An infinite buckled honeycomb sheet of AlSb, with a cell of 8 bohr and model ions

The sheet has two axes of 8 bohr at 120°, and each cell holds Al at (1/3, 2/3, 0.75) and Sb at (2/3, 1/3, −0.75), given as two fractions of those axes and a height z in bohr. The atoms are clamped model ions, with Z = 3, r_c = 1.15 for Al, and Z = 5, r_c = 1.05 for Sb. They repel as point charges, and attract an electron by −Z[erf(2r/r_c + 2) + erf(2r/r_c − 2)]/2r. Electrons, N = 8 per cell, move in all of three-dimensional space with kinetic energy p²/2 and repulsion 1/r (atomic units). Bound the ground-state energy per cell, e, in the limit of large periodic supercells. Then do the same for a second geometry (checkerboard sheet), with N = 8. That sheet has two perpendicular axes of 7 bohr, and each cell holds Al at (0, 0, 0) and Sb at (1/2, 1/2, 0), given as two fractions of those axes and a height z in bohr.

Bounds are rounded outwards (lower ones down, upper ones up). Gaps, percentages and bounds on energy differences come from the printed numbers.

From below. Replace the repulsion by erf(r/s)/r with s = 1.9, which is smaller and has a positive Fourier transform. Its energy then lies above its tangent at any reference charge (Onsager). Neutralize each ion by Gaussian clouds ∝ exp(−r²/w²), with the charges Al 3 (w = 2.5); Sb 5 (w = 2). The electrons become independent, and a cloud of charge q adds q erf(r/√(w² + s²))/r to its ion's potential, which makes it short-ranged:

r | 0.6 | 1 | 2 | 4 | 5
Al | 0.62 | −0.026 | −0.52 | −0.054 | −0.015
Sb | 1.1 | −0.27 | −0.75 | −0.050 | −0.010

The constants per cell are −N/(s√π) = −2.376 for the electrons' self-energy, −5.405 for the clouds', and 0.629 from the leftover repulsions Σqq′ erfc(d/√(w² + w′² + s²))/d between sites at distance d. They come from these pairs, at unrounded d:

pair | d | number per cell | energy
Al–Sb | 4.856 | 3 | 0.603
Al–Al | 8.000 | 3 | 0.016
Sb–Sb | 8.000 | 3 | 0.008
Al–Sb | 9.359 | 3 | 0.002
others | – | – | 2×10⁻⁵

Neumann walls can only lower the levels, so cut space at a centred slab of thickness 14. Outside it the potential exceeds −0.0025, so nothing there lies below the Fermi level, −0.116. Each screened ion's potential is negative from the walls on, so adding its mirror images lowers the potential inside and makes it periodic. Those bands are certified with 1311 cosine and plane waves, where a Schur complement for the others costs 0.0022, and on 100 k-points, where concavity in k costs 0.011. With both allowances they sum to at least −2.069, and the occupied ones, with all but the farthest waves' part of that complement, are:

band | near k = 0 | sampled range | electrons | energy
1 | −0.477 | −0.477 to −0.429 | 2 | −0.895
2 | −0.179 | −0.299 to −0.179 | 2 | −0.525
3 | −0.138 | −0.222 to −0.138 | 2 | −0.365
4 | −0.138 | −0.154 to −0.116 | 2 | −0.273
The energies total −2.058. Concavity, the farthest waves and rounding take off another 0.011.

From above. Take Bloch orbitals that vanish on the walls (1220 waves, periodic parts frozen around each of 36 k-points). Confining the electric field to the slab can only raise its energy (Thomson), which bounds the electrostatics by an Ewald sum over mirror images, whose cores only repel. The freezing damps exchange at separation r by no more than a factor 1 − (r/22)², and what lies beyond is negative and dropped.

trial state | kinetic | ions and Hartree ≤ | exchange ≤ | e ≤ | time
unpolarized | 2.450 | −7.978 | −1.865 | −7.39 | 7 s

The lower bound depends on the clouds as follows, each with its own s. The sums list the three constants in the order above, and gaps are relative to the trial state's exchange energy.

clouds | s | constants + bands | e ≥ | gap to −7.39, over 1.865 | time
points (w = 0) | 2.7 | −1.672 − 7.105 + 0.102 − 1.463 | −10.14 | 147% | 5 s
Al 3 (w = 2.5); Sb 5 (w = 2) | 1.9 | −2.376 − 5.405 + 0.629 − 2.069 | −9.23 | 99% | 5 s

At fixed clouds, s trades two losses, measured here in the best trial state: the dropped repulsion erfc(r/s)/r, mirror images included, and the energy of the density's fluctuations about its mean.

s | dropped repulsion | fluctuations | constants + bands | e ≥
0.85 | 0.152 | 3.58 | −5.310 − 6.172 + 0.361 − 0.427 | −11.55
1.3 | 0.361 | 1.88 | −3.472 − 5.879 + 0.446 − 0.838 | −9.75
1.9 | 0.779 | 0.977 | −2.376 − 5.405 + 0.629 − 2.069 | −9.23
2.4 | 1.24 | 0.631 | −1.881 − 4.991 + 0.851 − 3.392 | −9.42
2.8 | 1.66 | 0.466 | −1.612 − 4.670 + 1.078 − 4.560 | −9.77

The walls can also be moved in. The spreads are the electrons' uncertified rms z.

slab | potential outside ≥ | e ≥ (Neumann) | spread | e ≤ (Dirichlet) | spread
9 | −0.084 | −9.29 | 1.71 | −7.29 | 1.57
12 | −0.011 | −9.23 | 1.68 | −7.38 | 1.70
14 | −0.0025 | −9.23 | 1.66 | −7.39 | 1.73

So −9.23 ≤ e ≤ −7.39, a gap of 0.230 per electron. Per cell it is 99% of the trial exchange energy and 25% of the upper bound's size. Narrowing the slab to 9 costs 0.06 below and 0.10 above. At s = 1.9 the two losses make up 42.3% and 53.1% of the gap, and the band sum's allowances 0.7%, which leaves 3.9% for the rest.

The second sheet. With s = 1.9 and the clouds Al 3 (w = 2.5); Sb 5 (w = 2), the pair terms include 0.728 from 4 Al–Sb at 4.950, 0.035 from 2 Al–Al at 7.000 and 0.026 from 2 Sb–Sb at 7.000. In a slab of 12, the floor outside is −0.0054 and the bands fill to −0.123:

band | parity | near k = 0 | sampled range | electrons | energy
1 | even in z | −0.521 | −0.521 to −0.421 | 2 | −0.951
2 | even in z | −0.177 | −0.357 to −0.177 | 2 | −0.596
3 | even in z | −0.171 | −0.293 to −0.123 | 2 | −0.395
4 | even in z | −0.064 | −0.211 to 0.005 | 0.48 | −0.076
5 | odd in z | −0.190 | −0.190 to −0.092 | 1.52 | −0.234
The energies total −2.252. Concavity, the farthest waves and rounding take off another 0.017.

trial state | kinetic | ions and Hartree ≤ | exchange ≤ | e ≤ | time
unpolarized | 2.569 | −8.018 | −1.884 | −7.33 | 7 s

clouds | s | constants + bands | e ≥ | gap to −7.33, over 1.884 | time
points (w = 0) | 2.6 | −1.736 − 7.378 + 0.087 − 1.207 | −10.24 | 154% | 0.9 s
Al 3 (w = 2.5); Sb 5 (w = 2) | 1.9 | −2.376 − 5.405 + 0.790 − 2.269 | −9.26 | 102% | 0.8 s

s | dropped repulsion | fluctuations | constants + bands | e ≥
0.85 | 0.163 | 3.57 | −5.310 − 6.172 + 0.442 − 0.482 | −11.53
1.3 | 0.393 | 1.87 | −3.472 − 5.879 + 0.552 − 0.947 | −9.75
1.9 | 0.867 | 0.979 | −2.376 − 5.405 + 0.790 − 2.269 | −9.26
2.4 | 1.40 | 0.636 | −1.881 − 4.991 + 1.083 − 3.724 | −9.52
2.8 | 1.90 | 0.474 | −1.612 − 4.670 + 1.382 − 5.029 | −9.93

slab | potential outside ≥ | e ≥ (Neumann) | spread | e ≤ (Dirichlet) | spread
7 | −0.21 | −9.53 | some at the floor | −7.04 | 1.28
10 | −0.026 | −9.28 | 1.50 | −7.30 | 1.51
12 | −0.0054 | −9.26 | 1.48 | −7.33 | 1.56

So −9.26 ≤ e ≤ −7.33, a gap of 0.241 per electron. Per formula unit, the second energy minus the first lies between −1.87 and 1.90, though the upper bounds alone differ by 0.06.